Contact wells on a line

(a) A particle on the line has H = −d²/dx² − Σgᵢδ(x − xᵢ) (ħ²/2m = 1), with g = (2, 3/2, 3/2, −3, 1) at the points 0, 2, 3, 4, 6. Enclose the lowest energy E₀.
(b) As in (a), with g = (2, 3, 3/2, −3, 1).

Bounds are rounded outwards (lower ones down, upper ones up). Gaps and percentages come from the rounded numbers as printed.

(a) At fixed values v on the wells, the least ∫(ψ′² + κ²ψ²) is κv·Mv. A stretch of length L adds coth κL to M's diagonal at both ends and −1/sinh κL between them, and a half-line adds 1. So E₀ ≥ −κ² exactly when κM − diag g ≥ 0, and as no off-diagonal entry is positive it is enough that κ(Mv)ᵢ ≥ gᵢvᵢ for one positive v. Rational e^κ makes M rational.

κ = ln 4 gives (coth, 1/sinh) = (17/15, 8/15) for L = 1 and (257/255, 32/255) for L = 2. With v = (1, 1, 1, 1, 1),
  (32/17) ln 4 ≥ 2, as (Mv)₁ = 512/255 − 32/255 = 32/17
  (126/85) ln 4 ≥ 3/2, as (Mv)₂ = −32/255 + 182/85 − 8/15 = 126/85
  (6/5) ln 4 ≥ 3/2, as (Mv)₃ = −8/15 + 34/15 − 8/15 = 6/5
  (126/85) ln 4 ≥ −3, as (Mv)₄ = −8/15 + 182/85 − 32/255 = 126/85
  (32/17) ln 4 ≥ 1, as (Mv)₅ = −32/255 + 512/255 = 32/17
so E₀ ≥ −ln²4 > −1.922.

κ = ln 3 gives (coth, 1/sinh) = (5/4, 3/4) for L = 1 and (41/40, 9/40) for L = 2. With v = (6, 5, 4, 1, 1),
  (441/40) ln 3 ≥ 12, as (Mv)₁ = 243/20 − 9/8 = 441/40
  (281/40) ln 3 ≥ 15/2, as (Mv)₂ = −27/20 + 91/8 − 3 = 281/40
  (11/2) ln 3 ≥ 6, as (Mv)₃ = −15/4 + 10 − 3/4 = 11/2
  −(19/20) ln 3 ≥ −3, as (Mv)₄ = −3 + 91/40 − 9/40 = −19/20
  (9/5) ln 3 ≥ 1, as (Mv)₅ = −9/40 + 81/40 = 9/5
so E₀ ≥ −ln²3 > −1.207.

κ = ln(11/4) gives (coth, 1/sinh) = (137/105, 88/105) for L = 1 and (14897/14385, 3872/14385) for L = 2. Then v = (1, 1, 1, 0, 0) has Mv = (242/137, 2534/2055, 62/35, −88/105, 0), and κv·Mv = (242/137 + 2534/2055 + 62/35) ln(11/4) < 2 + 3/2 + 3/2 = Σgv². So E₀ ≤ −ln²(11/4) < −1.023.

So −1.207 ≤ E₀ ≤ −1.023, a gap of 16% of |E₀|. Numerically (uncertified) E₀ ≈ −1.1644. On the same scale the lower bounds −1.922 and −1.207 miss it by 65% and 3.7%, and the upper by 12%.

(b) κ = ln 7 gives (coth, 1/sinh) = (25/24, 7/24) for L = 1 and (1201/1200, 49/1200) for L = 2. With v = (1, 1, 1, 1, 1),
  (49/25) ln 7 ≥ 2, as (Mv)₁ = 2401/1200 − 49/1200 = 49/25
  (171/100) ln 7 ≥ 3, as (Mv)₂ = −49/1200 + 817/400 − 7/24 = 171/100
  (3/2) ln 7 ≥ 3/2, as (Mv)₃ = −7/24 + 25/12 − 7/24 = 3/2
  (171/100) ln 7 ≥ −3, as (Mv)₄ = −7/24 + 817/400 − 49/1200 = 171/100
  (49/25) ln 7 ≥ 1, as (Mv)₅ = −49/1200 + 2401/1200 = 49/25
so E₀ ≥ −ln²7 > −3.79.

κ = ln 5 gives (coth, 1/sinh) = (13/12, 5/12) for L = 1 and (313/312, 25/312) for L = 2. With v = (1, 6, 3, 1, 1),
  (475/312) ln 5 ≥ 2, as (Mv)₁ = 625/312 − 25/52 = 475/312
  (3491/312) ln 5 ≥ 18, as (Mv)₂ = −25/312 + 651/52 − 5/4 = 3491/312
  (43/12) ln 5 ≥ 9/2, as (Mv)₃ = −5/2 + 13/2 − 5/12 = 43/12
  (59/78) ln 5 ≥ −3, as (Mv)₄ = −5/4 + 217/104 − 25/312 = 59/78
  (25/13) ln 5 ≥ 1, as (Mv)₅ = −25/312 + 625/312 = 25/13
so E₀ ≥ −ln²5 > −2.60.

κ = ln(9/2) gives (coth, 1/sinh) = (85/77, 36/77) for L = 1 and (6577/6545, 648/6545) for L = 2. Then v = (0, 2, 1, 0, 0) has Mv = (−1296/6545, 24544/6545, 14/11, −36/77, 0), and κv·Mv = (49088/6545 + 14/11) ln(9/2) < 12 + 3/2 = Σgv². So E₀ ≤ −ln²(9/2) < −2.26.

So −2.60 ≤ E₀ ≤ −2.26, a gap of 14% of |E₀|. Numerically (uncertified) E₀ ≈ −2.438. On the same scale the lower bounds −3.79 and −2.60 miss it by 55% and 6.6%, and the upper by 7.3%.